Using the spin of an open shell in a 2-RDM bound: 5 electrons in 5 orbitals of the radical CN=[N] with its N2–N3 bond stretched to 1.60 Å

The radical CH₃N₂ (SMILES CN=[N], with its heavy atoms numbered from the left), with its N2–N3 bond stretched from 1.17 to 1.60 Å. Its heavy atoms lie in the xy plane. Bond lengths in Å: C–N2 1.43. We keep 5 electrons in 5 atom-centred combinations of ROHF/cc-pVDZ orbitals of the doublet, and freeze the other 18. They are 1 = sp(C→N2), 2 = sp(N2→C), 3 = pz(N2), 4 = pz(N3), 5 = p(N3).

H = Σ h_pq E_pq + ½ Σ (pq|rs)(E_pq E_rs − δ_qr E_ps), where E_pq = a_p†a_q + b_p†b_q, and a and b annihilate up and down electrons. Our bounds are for this finite model, defined by these rounded integrals, with h_pq = h_qp, (pq|rs) = (qp|rs) = (rs|pq) and all others zero. All energies are in millihartree.
h11 = −1742, h22 = −2458, h33 = −2127, h44 = −1969, h55 = −1986, h12 = −526, h15 = 2, h25 = 52, h34 = −41
(11|11) = 764, (11|22) = 530, (11|33) = 399, (11|44) = 213, (11|55) = 212, (22|22) = 971, (22|33) = 699, (22|44) = 292, (22|55) = 297, (33|33) = 693, (33|44) = 309, (33|55) = 308, (44|44) = 673, (44|55) = 616, (55|55) = 696
(12|12) = 17, (13|13) = 3, (14|14) = 1, (15|15) = 1, (23|23) = 72, (24|24) = 1, (25|25) = 2, (34|34) = 5, (35|35) = 2, (45|45) = 34
(11|12) = 24, (11|15) = 9, (11|25) = 5, (11|34) = −10, (22|12) = 22, (22|15) = 4, (22|25) = 14, (22|34) = −24, (33|12) = −1, (33|25) = 4, (33|34) = −18, (44|12) = 1, (44|15) = −5, (44|25) = 3, (44|34) = −13, (55|15) = −6, (55|25) = 4, (55|34) = −13
(12|15) = 1, (12|25) = 1, (12|34) = 1, (13|23) = 3, (13|35) = −1, (14|23) = 3, (23|24) = −5, (23|35) = −4, (25|34) = −1, (35|45) = −1

How cheaply can we narrow the window on the energy E of the lowest doublet, and how much comes from its spin alone? The variational 2-RDM (two-electron reduced density matrix) lower bound, or bootstrap, is a semidefinite program. Its unknowns are the one- and two-body moments (expectation values), and it minimizes ⟨H⟩ under conditions that the true state meets. The moments that it finds, the minimizer, need not be those of any state. They can be taken real, and averaged over spin rotations and the changes of orbitals' signs that leave H unchanged. For an open shell, averaging over rotations makes the program smaller but the bound weaker. We start with the sum rules ⟨N⟩ = 5, ⟨E_pq N⟩ = 5⟨E_pq⟩ and ⟨S²⟩ = ¾, and with ⟨O†O⟩ ≥ 0 for every O that removes two electrons (the P condition), adds two (Q) or moves one (G). Our plan from the start is to take the state with Sz = S in place of the average over rotations. In the first step we compare that with some cheap conditions, and then we set a target for the gap. At each later step we try further conditions, going on to larger ones, up to a limit, if none gains much. We shortlist them by their results, and from that list keep the cheapest that meets the target, or else the cheapest that gains at least three quarters as much as the best.

For orbital 1, say, α1 = a1†a1, β1 = b1†b1, α1′ = 1 − α1, n1 = E11, q1 = n1 − 1, S1 is its spin, and s1 projects on single occupation. A configuration lists the number of electrons in each orbital. The upper bound comes from a trial state, here the lowest doublet eigenvector, at −7419.91. Its main configurations, with their weights rounded down, are 11111 45.7%, 02111 23.2%, 20111 11.5%, 11021 7.5%, 02021 5.1%, 11201 2.5%. Numbers are computed in floating point unless they are called proved. Proved bounds are rounded outwards. Unproved energies and gains can be off by 1 in their last digit, as we round them so that they add up. Working uses the printed numbers, an expectation value given without working uses the unrounded moments, and a 0 may be a small number rounded.

Step 1. P, Q and G give −7428.21, which leaves a gap of 8.30. We show a few of the moments, rounded, in units of 10⁻⁴. We mostly pick ones that differ a lot from the trial state's, or that a test below depends on.
moment | meaning | trial state | minimizer
S1·S3 | spin correlation of sp(C→N2) and pz(N2) | −249 | −414
S2·S3 | spin correlation of sp(N2→C) and pz(N2) | 220 | 359
S2·S4 | spin correlation of sp(N2→C) and pz(N3) | −218 | −370
S3·S4 | spin correlation of pz(N2) and pz(N3) | −5692 | −5808
S4·S5 | spin correlation of pz(N3) and p(N3) | 1290 | 1658
E52 | an electron from sp(N2→C) to p(N3) | −902 | −1016
E32² | a pair from sp(N2→C) to pz(N2) | −58 | −165
Against the trial state, the minimizer changes the terms of H that move no electrons by −12.5. Among the others, it saves most on moving an electron from sp(N2→C) to p(N3) (−1.8), then a pair from sp(N2→C) to pz(N2) (−0.8).

In this step we search separately for inequalities that involve the total spin, and reserve up to two numbered tests for them, even if other kinds of test promise more. To find the other numbered tests, we scan thousands of simple inequalities and equations at the minimizer, and pick a few that it breaks, favouring short ones with a large estimated gain. For contrast, we sometimes add one that it meets.

(1) Let T = S1 + S2, the spin of sp(C→N2) and sp(N2→C), and R = S − T. They must couple to spin ½, so T·S = ½(S² + T² − R²) is 0 if T² = 0, and otherwise has these ranges: T² = ¾, −¼ to ¾; T² = 2, −½ to 1. So T² + 3 T·S ≥ 0.
⟨T²⟩ = ⟨¾ s1 + ¾ s2 + 2 S1·S2⟩ = ¾(5748) + ¾(5711) + 2(−4250) ≈ 94
⟨T·R⟩ = ⟨S1·S3 + S1·S4 + S1·S5 + S2·S3 + S2·S4 + S2·S5⟩ = −414 + 334 + 187 + 359 + (−370) + (−187) = −91
With T·S = T² + T·R, ⟨T² + 3 T·S⟩ = ⟨4 T² + 3 T·R⟩ = 4(94) + 3(−91) = 103, so it holds. The trial state gives 274.

Erdahl's T2 condition is ⟨O†O + OO†⟩ ≥ 0 for any sum O of products of a creator followed by two annihilators. The three-body terms cancel.
(2) This tests the spins and occupations of pz(N2), pz(N3) and p(N3) with the T2 operators u = a5†a3a4, v = b5†a3b4 and w = b5†b3a4, writing (u,v) for ⟨u†v + vu†⟩.
(u,u) = ⟨α3α4α5′ + α3′α4′α5⟩ = ⟨¼ + ¼ q3q4 − ¼ q3q5 − ¼ q4q5 + ⅓ S3·S4 − ⅓ S3·S5 − ⅓ S4·S5⟩ = 2500 + ¼(−1846) − ¼(65) − ¼(−67) + ⅓(−5808) − ⅓(−1881) − ⅓(1658) ≈ 177
(v,v) = ⟨α3β4β5′ + α3′β4′β5⟩ = ⟨¼ + ¼ q3q4 − ¼ q3q5 − ¼ q4q5 − ⅓ S3·S4 + ⅓ S3·S5 − ⅓ S4·S5⟩ = 2500 + ¼(−1846) − ¼(65) − ¼(−67) − ⅓(−5808) + ⅓(−1881) − ⅓(1658) ≈ 2795
(w,w) = ⟨β3α4β5′ + β3′α4′β5⟩ = ⟨¼ + ¼ q3q4 − ¼ q3q5 − ¼ q4q5 − ⅓ S3·S4 − ⅓ S3·S5 + ⅓ S4·S5⟩ = 2500 + ¼(−1846) − ¼(65) − ¼(−67) − ⅓(−5808) − ⅓(−1881) + ⅓(1658) ≈ 5155
(u,v) = ⟨a4†b5†b4a5⟩ = ⟨−⅔ S4·S5⟩ = −⅔(1658) ≈ −1105
(u,w) = ⟨a3†b5†b3a5⟩ = ⟨−⅔ S3·S5⟩ = −⅔(−1881) = 1254
(v,w) = ⟨−a3†b4†b3a4⟩ = ⟨⅔ S3·S4⟩ = ⅔(−5808) = −3872
For O = 4u + 3v + w, (O,O) = 16(177) + 9(2795) + 5155 + 24(−1105) + 8(1254) + 6(−3872) = −6578, which is impossible. The trial state gives 1006.

(3) W = S3·S4 − S4·S5 vanishes unless pz(N3) has an unpaired electron. If only orbital 3 has one too, W ≥ −¾, and if only 5 has, W ≥ −¼. If both have, W is 0 in the quartet and ±½√3 in the doublets. So, rounding down, W ≥ −⅞ s4.
⟨⅞ s4 + S3·S4 − S4·S5⟩ = ⅞(8153) + (−5808) − 1658 ≈ −332, which is impossible. The trial state gives 122.

T1 is like T2, but for products of three annihilators. Braces limit O to some orbitals. Three sets in braces give the orbitals for each of O's three factors. Doublet or quartet limits O to that spin. We can ask that a few orbitals have a positive reduced density matrix, with only the electron numbers and spins that the other orbitals can complete. Its higher moments are new unknowns, shared with any other condition on those orbitals.
A condition's cost is its number of Lagrange multipliers: one for an equation or inequality, and r(r + 1)/2 for each spin block with r rows, which makes 1000 for P, Q and G. Its least eigenvalue is that of its matrix at the current minimizer, in the moments' units, with a row for each distinct product of operators. Its gain is the rise in the bound when we add it and solve again. A density matrix has a row for each allowed state. Higher moments are chosen to make the least eigenvalue as large as possible, even where kept conditions share them.
Instead of averaging over rotations, we can take the member |ψ⟩ of the multiplet with Sz = S. Its up and down moments are then separate unknowns, the sum rules say that N↑ − 3, N↓ − 2 and S₊ = Σ a_p†b_p annihilate it, and each block has one change in Sz instead of one spin.
To search for good orbitals for a type of condition, we estimate the gains of many choices, solve with up to three of the most promising, and list the best. Other candidates may just take the orbitals of a numbered test. In all we solve with 13 conditions, and list 8.
condition | cost | least eigenvalue | gain
(2) with any coefficients | 6 | −263 | 2.16
(1) for every choice of orbitals | 10 | – | 0.00
doublet T2 on {5}†{3,4}{3,4} | 10 | −268 | 2.21
T1 on {3,4,5} | 37 | −269 | 2.34
(3) for every choice of orbitals | 60 | – | 1.38
quartet T2 on {1,2,3,5}†{1,3}{2,3} | 78 | −19 | 0.31
density matrix of {3,4,5} | 103 | −30 | 2.98
P, Q and G for Sz = S | 2795 | – | 5.19
Taking Sz = S gains most in this table, but we put a low cap on the others' cost. Adding all of T1 instead would gain 7.60 at a cost of 875. As planned, we take Sz = S from now on, and the gap falls to 3.11. We set a target of 0.5.

Step 2.
moment | meaning | trial state | minimizer
α4 − β4 | spin density of pz(N3) | 2246 | 2295
α5 − β5 | spin density of p(N3) | 9406 | 9358
S1·S3 | spin correlation of sp(C→N2) and pz(N2) | −249 | −327
S2·S3 | spin correlation of sp(N2→C) and pz(N2) | 220 | 307
E52 | an electron from sp(N2→C) to p(N3) | −902 | −958

The negative eigenvalues of the whole T1 matrix, over spin orbitals, add up to −553 in those units, with most weight on products of the orbitals 123 (14%), 124 (9%), 234 (6%) and 345 (6%). Those of T2 add up to −2592, led by 4†12 (6%), 3†12 (5%), 3†34 (4%) and 2†12 (3%).

(4) In a doublet, the spins of pz(N2) and pz(N3) are correlated equally along every axis, since 3 S3z S4z − S3·S4 has spin 2, which can't couple ½ to ½.
⟨3 S3z S4z − S3·S4⟩ = ⟨½ α3α4 − ½ β3α4 − ½ α3β4 + a3†b4†b3a4 + ½ β3β4⟩ = ½(266) − ½(4928) − ½(2908) + 3778 + ½(0) = −7, which is impossible.

(5) This tests the amplitude for moving an electron from sp(C→N2) to p(N3) with the T2 operators u = b3†b1b2, v = b3†b2b5 and w = a3†b1a2.
(u,u) = ⟨β1β2β3′ + β1′β2′β3⟩ = ⟨β3 + β1β2 − β1β3 − β2β3⟩ = 5380 + 1 − 2158 − 3169 = 54
(v,v) = ⟨β2β3′β5 + β2′β3β5′⟩ = ⟨β3 − β2β3 + β2β5 − β3β5⟩ = 5380 − 3169 + 140 − 53 = 2298
(w,w) = ⟨β1α2α3′ + β1′α2′α3⟩ = ⟨α3 + β1α2 − β1α3 − α2α3⟩ = 3624 + 2743 − 1616 − 2114 = 2637
(u,v) = ⟨−b5†b1β2 + b5†b1β3⟩ = −14 + (−327) = −341
(u,w) = ⟨a2†b3†b2a3⟩ = −205
(v,w) = 0
For O = 14u + 2v + w, (O,O) = 196(54) + 4(2298) + 2637 + 56(−341) + 28(−205) + 4(0) = −2423, which is impossible. The trial state gives 1458. Mixing in 2423/3881 ≈ 62% of the trial state would repair it, so alone it can close at most that much of the gap.

T2′ extends T2 by letting each of its two squares add its own single annihilators, on any of the same orbitals, to O. Spin-resolved P, Q and G count only the part of O|ψ⟩ whose spin equals its Sz = M ≥ 0. With O′ = [S₊, O] and O″ = [S₊, O′], its squared norm is ⟨O†O⟩ − ⟨O′†O′⟩/(2M + 2) + ⟨O″†O″⟩/(2(2M + 2)(2M + 3)). The quadrupole sum rules say that all two-body operators of spin 2 have zero expectation in a doublet.
We solve with 22 conditions, and list 12. From a long list like this one we also drop some at random, but never the best of all.
condition | cost | least eigenvalue | gain
(5) alone | 1 | – | 0.17
T1 on {2}{1,2}{1,5} | 44 | −8.0 | 0.11
T2 on {3,4}†{1}{2} | 48 | −14 | 0.14
quadrupole sum rules | 55 | – | 0.21
T2′ on {1,2} | 216 | −0.21 | 0.00
T2 on {3,4}†{2}{1,2,5} | 230 | −25 | 1.13
T2′ on {3,4}†{1,2}{1,2} | 348 | −22 | 0.51
spin-resolved Q | 380 | −3.4 | 0.03
spin-resolved P | 380 | −7.8 | 0.04
T1 on {1,2,3,5} | 620 | −26 | 1.87
T1 on {1,2,3,4} | 620 | −31 | 1.54
spin-resolved G | 1600 | −18 | 0.25
We keep T1 on {1,2,3,5}, and the gap falls to 1.24.

Step 3.
moment | meaning | trial state | minimizer
α1 − β1 | spin density of sp(C→N2) | 189 | 235
α2 − β2 | spin density of sp(N2→C) | −111 | −143
S1·S3 | spin correlation of sp(C→N2) and pz(N2) | −249 | −289
S2·S5 | spin correlation of sp(N2→C) and p(N3) | −133 | −178
E52 | an electron from sp(N2→C) to p(N3) | −902 | −944

The negative eigenvalues of T1 add up to −300, led by 124 (10%), 123 (9%), 133 (8%) and 244 (7%). Those of T2 add up to −1311, led by 3†24 (4%), 4†34 (4%), 3†12 (4%) and 3†34 (4%).

(6) In a doublet, the spins of pz(N2) and p(N3) are correlated equally along every axis, since S3·S5 − 3 S3z S5z has spin 2, which can't couple ½ to ½.
⟨S3·S5 − 3 S3z S5z⟩ = ⟨−½ α3α5 + ½ β3α5 + ½ α3β5 − a3†b5†b3a5 − ½ β3β5⟩ = −½(3393) + ½(5362) + ½(285) − 1104 − ½(53) = −3.5, which is impossible.

We solve with 11 conditions, and list 8.
condition | cost | least eigenvalue | gain
quadrupole sum rules | 55 | – | 0.04
T1 on {2,3,4} | 92 | −3.4 | 0.02
T2 on {1,2,5}†{3}{3,4} | 168 | −23 | 0.11
density matrix of {2,3,4} | 205 | – | 0.21
spin-resolved Q | 380 | −1.2 | 0.01
spin-resolved P | 380 | −5.3 | 0.02
T1 on {1,2,3,4} | 620 | −26 | 0.38
spin-resolved G | 1600 | −18 | 0.09
We keep T1 on {1,2,3,4}, and the gap falls to 0.86.

Step 4.
moment | meaning | trial state | minimizer
q4q5 | excess electrons in pz(N3) times excess electrons in p(N3) | −13 | −32
α1 − β1 | spin density of sp(C→N2) | 189 | 243
α2 − β2 | spin density of sp(N2→C) | −111 | −153
S2·S5 | spin correlation of sp(N2→C) and p(N3) | −133 | −192
E52E34 | electrons from sp(N2→C) to p(N3) and from pz(N3) to pz(N2) | −884 | −1034
Against the trial state, the minimizer changes the terms of H that move no electrons by −1.13. Among the others, it saves most on moving an electron from sp(N2→C) to p(N3) (−0.78).

The negative eigenvalues of T1 add up to −168, led by 123 (11%), 124 (10%), 345 (6%) and 455 (6%). Those of T2 add up to −687, led by 5†12 (4%), 3†45 (4%), 3†12 (3%) and 4†12 (3%).

(7) This tests the amplitude for moving an electron from sp(N2→C) to p(N3) with the T1 operators u = a4a5b5, v = b2a4a5, w = a1a4b5 and x = b1a3a5.
(u,u) = ⟨α4α5β5 + α4′α5′β5′⟩ = ⟨1 − α4 − α5 − β5 + α4α5 + α4β5 + α5β5⟩ = 38
(v,v) = ⟨β2α4α5 + β2′α4′α5′⟩ = ⟨1 − β2 − α4 − α5 + β2α4 + β2α5 + α4α5⟩ = 3833
(w,w) = ⟨α1α4β5 + α1′α4′β5′⟩ = ⟨1 − α1 − α4 − β5 + α1α4 + α1β5 + α4β5⟩ = 2043
(x,x) = ⟨β1α3α5 + β1′α3′α5′⟩ = ⟨1 − β1 − α3 − α5 + β1α3 + β1α5 + α3α5⟩ = 1499
(u,v) = ⟨−b5†b2 + b5†b2α4 + b5†b2α5⟩ = −356
(u,w) = ⟨a5†a1 − a5†a1α4 − a5†a1β5⟩ = 110
(u,x) = ⟨a4†b5†b1a3⟩ = −128
(v,w) = ⟨−a5†b2†b5a1⟩ = 85
(v,x) = ⟨a4†b2†b1a3⟩ = 1835
(w,x) = 0
For O = 16u + 2v − w − x, (O,O) = 256(38) + 4(3833) + 2043 + 1499 + 64(−356) − 32(110) − 32(−128) − 4(85) − 4(1835) + 2(0) = −1286, which is impossible. The trial state gives 312. So alone it can close at most 1286/1598 ≈ 80% of the gap.

(8) This tests the amplitude for moving an electron from sp(N2→C) to p(N3) with the T2 operators u = a4†b1b2, v = a3†b1b2 and w = a4†b1b5.
(u,u) = ⟨β1β2α4′ + β1′β2′α4⟩ = ⟨α4 + β1β2 − β1α4 − β2α4⟩ = 38
(v,v) = ⟨β1β2α3′ + β1′β2′α3⟩ = ⟨α3 + β1β2 − β1α3 − β2α3⟩ = 33
(w,w) = ⟨β1α4′β5 + β1′α4β5′⟩ = ⟨α4 − β1α4 + β1β5 − α4β5⟩ = 3845
(u,v) = ⟨a4†a3 − a4†a3β1 − a4†a3β2⟩ = 22
(u,w) = ⟨b5†b2β1 − b5†b2α4⟩ = 360
(v,w) = ⟨−a3†b5†b2a4⟩ = 326
For O = 12u + 11v − 2w, (O,O) = 144(38) + 121(33) + 4(3845) + 264(22) − 48(360) − 44(326) = −971, which is impossible. The trial state gives 777.

The Brillouin conditions are ⟨[H, E_pq]⟩ = 0, which holds in any eigenstate.
We solve with 14 conditions, and list 12.
condition | cost | least eigenvalue | gain
(7) alone | 1 | – | 0.02
(8) with any coefficients | 6 | −3.7 | 0.01
Brillouin conditions | 10 | – | 0.00
quadrupole sum rules | 55 | – | 0.08
T1 on {1,4,5} | 92 | −2.0 | 0.01
T2 on {3,4}†{1}{2,5} | 176 | −3.7 | 0.02
density matrix of {2,3,4} | 205 | – | 0.08
T2 on {1,2,5}†{3,4}{3,4} | 252 | −6.4 | 0.03
spin-resolved P | 380 | −4.3 | 0.01
spin-resolved Q | 380 | −1.7 | 0.01
T1 on {3,4}{1,2,5}{1,2,5} | 642 | −16 | 0.47
spin-resolved G | 1600 | −20 | 0.07
The last addition has raised the gain of the quadrupole sum rules from 0.04 to 0.08. We keep T1 on {3,4}{1,2,5}{1,2,5}, and the gap falls to 0.39.

That meets the target. All three spin-resolved conditions and the quadrupole sum rules, in place of our additions, would leave 2.65. Leaving out each addition in turn would lose 0.13, 0.20 and 0.47. For comparison, P, Q and G for Sz = S would leave 0.21 with all of T1 at a cost of 2660, or 0.01 with all of T2′ at a cost of 36960.

For the conditions that we kept, the Lagrange multipliers write H as a constant plus terms with nonnegative expectation values (a sum-of-squares certificate, too long to print). Rounding them and the trial state, checking in exact arithmetic and rounding the result outwards proves −7420.30 ≤ E ≤ −7419.91.
Evaluating the certificate in the trial state shows where the remaining gap is, rounded so as to add up: 0.04 in P, 0.03 in Q, 0.17 in G, 0.02 in T1 on {1,2,3,5}, 0.05 in T1 on {1,2,3,4} and 0.08 in T1 on {3,4}{1,2,5}{1,2,5}.